Li₃He¹⁰⁺ as a long rectangle: a lower bound from the local energy, built term by term

An electron moves around these fixed nuclei, with positions (x, y, z) in bohr:
  1: charge 2 at (1.21, 0.61, 0)
  2: charge 3 at (1.21, −0.39, 0)
  3: charge 3 at (−0.79, 0.61, 0)
  4: charge 3 at (−0.79, −0.39, 0)
E is the ground-state energy. In atomic units, without the constant repulsion between the nuclei, H = −∇²/2 + V, where V is the sum over the nuclei of −(charge)/(distance from the nucleus). Write Δ for ∇².
A variational calculation with many Gaussians gives E ≈ −10.62 (computed). The task is to prove a lower bound without a basis set.

Terms that are alike share a coefficient, and are written as sums:
  Σ is over all the nuclei
  Σ_A is over nucleus 1
  Σ_B is over nucleus 2
  Σ_C is over nucleus 3
  Σ_D is over nucleus 4
  Σ_K is over the pair (1, 2), 1.0 apart
  Σ_L is over the pair (3, 4), 1.0 apart
  Σ_M is over the pair (1, 3), 2.0 apart
  Σ_N is over the pair (2, 4), 2.0 apart
  Σ_O is over the pair (1, 4), 2.2 apart
  Σ_P is over the pair (2, 3), 2.2 apart
Inside a sum, a is the electron's distance from the first nucleus and b from the second. So |∇a| = 1 and Δa = 2/a, and c = ∇a·∇b is the cosine of the angle between the directions to the two nuclei. Also r² = x² + y² + z².

The local energy of φ = exp(−S) is
  W = Hφ/φ = V + ΔS/2 − |∇S|²/2.
For any state ψ, integration by parts gives ⟨ψ|H − W|ψ⟩ = ∫|∇ψ − ψ∇φ/φ|²/2 ≥ 0, so E ≥ inf W (Barta's inequality). Here S must be finite inside the region. It may have cusps, but no kink across a surface, which would add a delta function to W. W is concave in the coefficients of S, so optimizing them is a convex problem with one constraint for each configuration, and only a few constraints are active. Adding a multiple of f to S changes W at the rate Δf/2 − ∇S·∇f. It can raise the best bound by at most its coefficient times the sum of these rates, weighted by the active constraints' Lagrange multipliers. Limits are for ε → 0⁺. Where W diverges, the constraint is that its leading coefficient is not negative, and the rates are those of that coefficient. The rates use the printed coefficients. Multipliers and optimized values are only computed. The multipliers add up to 1, apart from those where W diverges, and negligible ones are left out. “Proved” means that W ≥ the bound was verified for all configurations by interval arithmetic on boxes, with 1/r as a coordinate far away, and with each pole bounded through its coefficient. Proved bounds are rounded down, and the gaps and their percentages come from the bounds and E as printed.

Start with S = α Σ_A(a) + β Σ_B(a) + γ Σ_C(a) + δ Σ_D(a), a product of orbitals on all the nuclei. W's poles at the nuclei must not be negative, so α ≥ 2, β ≥ 3, γ ≥ 3 and δ ≥ 3. But far away all the ∇a are parallel, so |∇S|² tends to at least 121, and the best bound is only −121/2. S needs each cusp only near its own nucleus.

Each new term comes from a scan of simple ones, with additive constants sized from the variational calculation. Every candidate in turn is added, with all the coefficients roughly optimized, and one is picked by how close its bound comes to the computed E, with a penalty for a long formula. The other candidates shown are sampled afterwards, favouring those that gain, but leaving out any that beat it or nearly tie. Pairs of the candidates shown are tried too, though some may be skipped. A pair is kept only if it looks clearly better than those tried that include the term picked and have no tiny coefficient. The search also tries dropping a term that it added earlier. These tries are reported only when they are adopted.

Round 1. About 460 candidates are tried for a term ηf, including these:
  f = ln(Σ(exp(−2.5a))), for which, with m for the sum, ∇m = Σ((−2.5 exp(−2.5a))∇a), Δm = Σ((6.25 − 5/a) exp(−2.5a)) and Δf = Δm/m − |∇m|²/m².
  f = Σ_M((a − b)³), Δf = Σ_M(−6a²/b + 30a + 6b²/a − 30b − 12ac + 12bc).
  f = Σ_N((a − b)²/(a + b)²), Δf = Σ_N(4(a − b)/(a(a + b)²) − 4(a − b)/(b(a + b)²) + 4(1 − c)/(a + b)² − 4(a − b)²/(a(a + b)³) − 4(a − b)²/(b(a + b)³) + 12(1 + c)(a − b)²/(a + b)⁴).
  f = x/(0.5 + r²)², Δf = 24r²x/(0.5 + r²)⁴ − 20x/(0.5 + r²)³.
With all the coefficients optimized again:
  f | best η | bound
  ln(Σ(exp(−2.5a))) | −1.3 | −11.2
  Σ_M((a − b)³) | no gain (meaning under about 1% of what is left to gain)
  Σ_N((a − b)²/(a + b)²) | −2.6 | −29.8
  x/(0.5 + r²)² | no gain
Keep ln(Σ(exp(−2.5a))), so that S = α Σ_A(a) + β Σ_B(a) + γ Σ_C(a) + δ Σ_D(a) + η ln(Σ(exp(−2.5a))).
With η = −1.26, δ = 0.2, γ = 0.29, β = 0.2 and α = 0, E ≥ −11.19 is proved, which leaves a gap of 0.57 to the computed E.
At the optimum, the active constraints are:
  (1) (−1.04, 0.12, 0), 0.55 from nucleus 3: multiplier 0.52
  (2) (1.45, −0.28, 0), 0.26 from nucleus 2: multiplier 0.25
  (3) (−0.42, 0.11, 0), 0.62 from nuclei 3 and 4: multiplier 0.23

Round 2. About 450 candidates are tried for a term ζf, including these:
  f = ln(2 Σ_A(exp(−3a)) + Σ_B(exp(−3a)) + Σ_C(exp(−3a)) + Σ_D(exp(−3a))).
  f = ln(Σ(1/(0.2 + a)²)), for which, with m for the sum, ∇m = Σ((−2/(0.2 + a)³)∇a), Δm = Σ(6/(0.2 + a)⁴ − 4/(a(0.2 + a)³)) and Δf = Δm/m − |∇m|²/m².
  f = x²/(0.5 + r²)², Δf = 2/(0.5 + r²)² − 28x²/(0.5 + r²)³ + 24r²x²/(0.5 + r²)⁴.
  f = ln(Σ_A(exp(−1.5a)) + Σ_B(exp(−1.5a)) + Σ_C(exp(−1.5a)) + 1.5 Σ_D(exp(−1.5a))).
  f = ln(Σ(1/(2 + a)²)), for which, with m for the sum, ∇m = Σ((−2/(2 + a)³)∇a), Δm = Σ(6/(2 + a)⁴ − 4/(a(2 + a)³)) and Δf = Δm/m − |∇m|²/m².
With all the coefficients optimized again:
  f | rates at (1), (2), (3) | weighted sum | best ζ | bound
  ln(2 Σ_A(exp(−3a)) + Σ_B(exp(−3a)) + Σ_C(exp(−3a)) + Σ_D(exp(−3a))) | 0.75, −0.23, 1.2 | 0.61 | 0.89 | −10.92
  ln(Σ(1/(0.2 + a)²)) | 1.9, 3.2, 1.7 | 2.2 | 0.015 | −11.15
  x²/(0.5 + r²)² | −0.62, 0.34, −2.2 | −0.74 | −0.036 | −11.16
  ln(Σ_A(exp(−1.5a)) + Σ_B(exp(−1.5a)) + Σ_C(exp(−1.5a)) + 1.5 Σ_D(exp(−1.5a))) | −0.43, −0.16, −0.31 | −0.33 | −1.3 | −10.97
  ln(Σ(1/(2 + a)²)) | −0.081, 0.15, −0.35 | −0.085 | −1.1 | −11.11
Keep ln(2 Σ_A(exp(−3a)) + Σ_B(exp(−3a)) + Σ_C(exp(−3a)) + Σ_D(exp(−3a))), so that S = α Σ_A(a) + β Σ_B(a) + γ Σ_C(a) + δ Σ_D(a) + η ln(Σ(exp(−2.5a))) + ζ ln(2 Σ_A(exp(−3a)) + Σ_B(exp(−3a)) + Σ_C(exp(−3a)) + Σ_D(exp(−3a))).
With ζ = 0.9, η = −2.35, δ = 0.24, γ = 0.25, β = 0.13 and α = −0.009, E ≥ −10.92 is proved, which leaves a gap of 0.30.
At the optimum, the active constraints are:
  (1) (−0.46, −0.15, 0.28), 0.49 from nucleus 4: multiplier 0.61
  (2) (−1.01, −0.42, 0), 0.22 from nucleus 4: multiplier 0.27
  (3) (−0.93, 0.74, 0), 0.19 from nucleus 3: multiplier 0.12

Round 3. About 440 candidates are tried for a term κf, including these:
  f = Σ_O(ln(0.5 + ab)), Δf = Σ_O(2a/(b(0.5 + ab)) + 2b/(a(0.5 + ab)) + 2c/(0.5 + ab) − a²/(0.5 + ab)² − b²/(0.5 + ab)² − 2abc/(0.5 + ab)²).
  f = Σ_L(1/(a + b)), Δf = Σ_L(−2/(a(a + b)²) − 2/(b(a + b)²) + 4(1 + c)/(a + b)³).
  f = x/√(0.5 + r²), Δf = 3r²x/((0.5 + r²)²√(0.5 + r²)) − 5x/((0.5 + r²)√(0.5 + r²)).
  f = z²/(0.05 + r²), Δf = 2/(0.05 + r²) − 14z²/(0.05 + r²)² + 8r²z²/(0.05 + r²)³.
  f = x²/(0.2 + r²), Δf = 2/(0.2 + r²) − 14x²/(0.2 + r²)² + 8r²x²/(0.2 + r²)³.
  f = Σ_N(a/(a + b)), Δf = Σ_N(2/(a(a + b)) − 2(2 + c)/(a + b)² − 2a/(b(a + b)²) + 4a(1 + c)/(a + b)³).
With all the coefficients optimized again:
  f | rates at (1), (2), (3) | weighted sum | best κ | bound
  Σ_O(ln(0.5 + ab)) | −0.60, −0.20, −2.7 | −0.74 | −0.029 | −10.899
  Σ_L(1/(a + b)) | 0.81, 1.0, 1.8 | 0.98 | 0.079 | −10.866
  x/√(0.5 + r²) | −0.44, 1.4, 0.75 | 0.20 | 0.29 | −10.880
  z²/(0.05 + r²) | −2.4, 0.80, 0.68 | −1.2 | no gain
  x²/(0.2 + r²) | 0.77, −1.9, −0.51 | −0.10 | no gain
  Σ_N(a/(a + b)) | 0.29, −0.27, 0.18 | 0.13 | 0.25 | −10.897
Keep Σ_L(1/(a + b)), so that S = α Σ_A(a) + β Σ_B(a) + γ Σ_C(a) + δ Σ_D(a) + η ln(Σ(exp(−2.5a))) + ζ ln(2 Σ_A(exp(−3a)) + Σ_B(exp(−3a)) + Σ_C(exp(−3a)) + Σ_D(exp(−3a))) + κ Σ_L(1/(a + b)).
With κ = 0.08, ζ = 1, η = −2.504, δ = 0.25, γ = 0.24, β = 0.07 and α = 0.06, E ≥ −10.88 is proved, which leaves a gap of 0.26.
At the optimum, the active constraints are:
  (1) (−0.53, −0.23, 0.37), 0.48 from nucleus 4: multiplier 0.495
  (2) (−0.98, −0.23, 0), 0.25 from nucleus 4: multiplier 0.36
  (3) (1.41, −0.44, 0), 0.21 from nucleus 2: multiplier 0.08
  (4) (1.55, 0.13, 0), 0.59 from nucleus 1: multiplier 0.06
  (5) (−0.98, 0.52, 0), 0.21 from nucleus 3: multiplier 0.005

Round 4. About 440 candidates are tried for a term νf, including these:
  f = Σ_B(1/(0.5 + a²)), Δf = Σ_B(8a²/(0.5 + a²)³ − 6/(0.5 + a²)²).
  f = y²/(0.5 + r²)², Δf = 2/(0.5 + r²)² − 28y²/(0.5 + r²)³ + 24r²y²/(0.5 + r²)⁴.
  f = z²/√(0.05 + r²), Δf = −7z²/((0.05 + r²)√(0.05 + r²)) + 3r²z²/((0.05 + r²)²√(0.05 + r²)) + 2/√(0.05 + r²).
  f = ln(0.1 Σ_A(exp(−1.5a)) + Σ_B(exp(−1.5a)) + Σ_C(exp(−1.5a)) + Σ_D(exp(−1.5a))).
  f = Σ_A(1/(0.05 + a²)), Δf = Σ_A(8a²/(0.05 + a²)³ − 6/(0.05 + a²)²).
  f = ln(Σ(a)), for which, with m for the sum, ∇m = Σ((1)∇a), Δm = Σ(2/a) and Δf = Δm/m − |∇m|²/m².
With all the coefficients optimized again:
  f | rates at (1), (2), (3), (4), (5) | weighted sum | best ν | bound
  Σ_B(1/(0.5 + a²)) | −0.18, 0.41, −4.0, 1.5, 0.33 | −0.17 | −0.033 | −10.862
  y²/(0.5 + r²)² | 0.57, 0.66, 0.17, 0.10, 0.74 | 0.54 | 0.031 | −10.851
  z²/√(0.05 + r²) | −1.7, 0.97, 0.67, 0.64, 0.88 | −0.40 | −0.0098 | −10.863
  ln(0.1 Σ_A(exp(−1.5a)) + Σ_B(exp(−1.5a)) + Σ_C(exp(−1.5a)) + Σ_D(exp(−1.5a))) | 0.92, −1.5, −1.1, 0.93, −1.9 | −0.13 | −1.2 | −10.805
  Σ_A(1/(0.05 + a²)) | −0.11, 0.33, 3.3, 8.8, 0.58 | 0.86 | 0.013 | −10.858
  ln(Σ(a)) | 0.27, −0.23, −1.2, −0.67, −0.44 | −0.088 | −0.20 | −10.852
Keep ln(0.1 Σ_A(exp(−1.5a)) + Σ_B(exp(−1.5a)) + Σ_C(exp(−1.5a)) + Σ_D(exp(−1.5a))), so that S = α Σ_A(a) + β Σ_B(a) + γ Σ_C(a) + δ Σ_D(a) + η ln(Σ(exp(−2.5a))) + ζ ln(2 Σ_A(exp(−3a)) + Σ_B(exp(−3a)) + Σ_C(exp(−3a)) + Σ_D(exp(−3a))) + κ Σ_L(1/(a + b)) + ν ln(0.1 Σ_A(exp(−1.5a)) + Σ_B(exp(−1.5a)) + Σ_C(exp(−1.5a)) + Σ_D(exp(−1.5a))).
With ν = −1.1, κ = 0.11, ζ = 0.3, η = −1.09, δ = 0.2, γ = 0.17, β = 0.04 and α = 0.04, E ≥ −10.813 is proved, which leaves a gap of 0.19.

Round 5. About 440 candidates are tried for a term τf, including these:
  f = 1/Σ(1/(0.2 + a)), for which, with m for the sum, ∇m = Σ((−1/(0.2 + a)²)∇a), Δm = Σ(2/(0.2 + a)³ − 2/(a(0.2 + a)²)) and Δf = 2|∇m|²/m³ − Δm/m².
  f = ln(Σ_A(exp(−2.5a)) + 2 Σ_B(exp(−2.5a)) + Σ_C(exp(−2.5a)) + Σ_D(exp(−2.5a))).
  f = ln(Σ_A(exp(−4a)) + Σ_B(exp(−4a)) + 0.7 Σ_C(exp(−4a)) + Σ_D(exp(−4a))).
  f = xy/√(0.05 + r²), Δf = 3r²xy/((0.05 + r²)²√(0.05 + r²)) − 7xy/((0.05 + r²)√(0.05 + r²)).
  f = Σ_A(ln(1 + a)), Δf = Σ_A(2/(a(1 + a)) − 1/(1 + a)²).
  f = Σ_P(ab/(1 + a + b)), Δf = Σ_P(2a/(b(1 + a + b)) + 2b/(a(1 + a + b)) + 2c/(1 + a + b) − 2a(2 + c)/(1 + a + b)² − 2b(2 + c)/(1 + a + b)² + 4ab(1 + c)/(1 + a + b)³).
  f = Σ_O(ln(0.2 + (a − b)²)), Δf = Σ_O(4(a − b)/(a(0.2 + (a − b)²)) − 4(a − b)/(b(0.2 + (a − b)²)) + 4(1 − c)/(0.2 + (a − b)²) + 8(a − b)²(c − 1)/(0.2 + (a − b)²)²).
With all the coefficients optimized again:
  f | best τ | bound
  1/Σ(1/(0.2 + a)) | no gain
  ln(Σ_A(exp(−2.5a)) + 2 Σ_B(exp(−2.5a)) + Σ_C(exp(−2.5a)) + Σ_D(exp(−2.5a))) | 1.2 | −10.776
  ln(Σ_A(exp(−4a)) + Σ_B(exp(−4a)) + 0.7 Σ_C(exp(−4a)) + Σ_D(exp(−4a))) | −0.030 | −10.795
  xy/√(0.05 + r²) | −0.018 | −10.803
  Σ_A(ln(1 + a)) | −0.22 | −10.802
  Σ_P(ab/(1 + a + b)) | no gain
  Σ_O(ln(0.2 + (a − b)²)) | −0.0097 | −10.803
Keep ln(Σ_A(exp(−2.5a)) + 2 Σ_B(exp(−2.5a)) + Σ_C(exp(−2.5a)) + Σ_D(exp(−2.5a))), so that S = α Σ_A(a) + β Σ_B(a) + γ Σ_C(a) + δ Σ_D(a) + η ln(Σ(exp(−2.5a))) + ζ ln(2 Σ_A(exp(−3a)) + Σ_B(exp(−3a)) + Σ_C(exp(−3a)) + Σ_D(exp(−3a))) + κ Σ_L(1/(a + b)) + ν ln(0.1 Σ_A(exp(−1.5a)) + Σ_B(exp(−1.5a)) + Σ_C(exp(−1.5a)) + Σ_D(exp(−1.5a))) + τ ln(Σ_A(exp(−2.5a)) + 2 Σ_B(exp(−2.5a)) + Σ_C(exp(−2.5a)) + Σ_D(exp(−2.5a))).
With τ = 1.2, ν = −1.4, κ = 0.1, ζ = 0.33, η = −2.2, δ = 0.13, γ = 0.098, β = 0.03 and α = 0.033, E ≥ −10.781 is proved, which leaves a gap of 0.16.

So far, S = 0.033 Σ_A(a) + 0.03 Σ_B(a) + 0.098 Σ_C(a) + 0.13 Σ_D(a) − 2.2 ln(Σ(exp(−2.5a))) + 0.33 ln(2 Σ_A(exp(−3a)) + Σ_B(exp(−3a)) + Σ_C(exp(−3a)) + Σ_D(exp(−3a))) + 0.1 Σ_L(1/(a + b)) − 1.4 ln(0.1 Σ_A(exp(−1.5a)) + Σ_B(exp(−1.5a)) + Σ_C(exp(−1.5a)) + Σ_D(exp(−1.5a))) + 1.2 ln(Σ_A(exp(−2.5a)) + 2 Σ_B(exp(−2.5a)) + Σ_C(exp(−2.5a)) + Σ_D(exp(−2.5a)))
gives E ≥ −10.781. The gap is 1.5% of the binding energy, −E.

The search went further. Those steps are left out, as each gained little or was not proved, but they did lead to a better bound. The best one proved is E ≥ −10.767, which leaves a gap of 0.15, and comes from
  S = 0.06 Σ_A(a) + 0.009 Σ_B(a) + 0.075 Σ_C(a) + 0.11 Σ_D(a) − 2.28 ln(Σ(exp(−2.5a))) + 0.3 ln(2 Σ_A(exp(−3a)) + Σ_B(exp(−3a)) + Σ_C(exp(−3a)) + Σ_D(exp(−3a))) + 0.09 Σ_L(1/(a + b)) − 1.3 ln(0.1 Σ_A(exp(−1.5a)) + Σ_B(exp(−1.5a)) + Σ_C(exp(−1.5a)) + Σ_D(exp(−1.5a))) + 1.26 ln(Σ_A(exp(−2.5a)) + 2 Σ_B(exp(−2.5a)) + Σ_C(exp(−2.5a)) + Σ_D(exp(−2.5a))) + 0.08 Σ_K(ln(0.5 + (a − b)²)).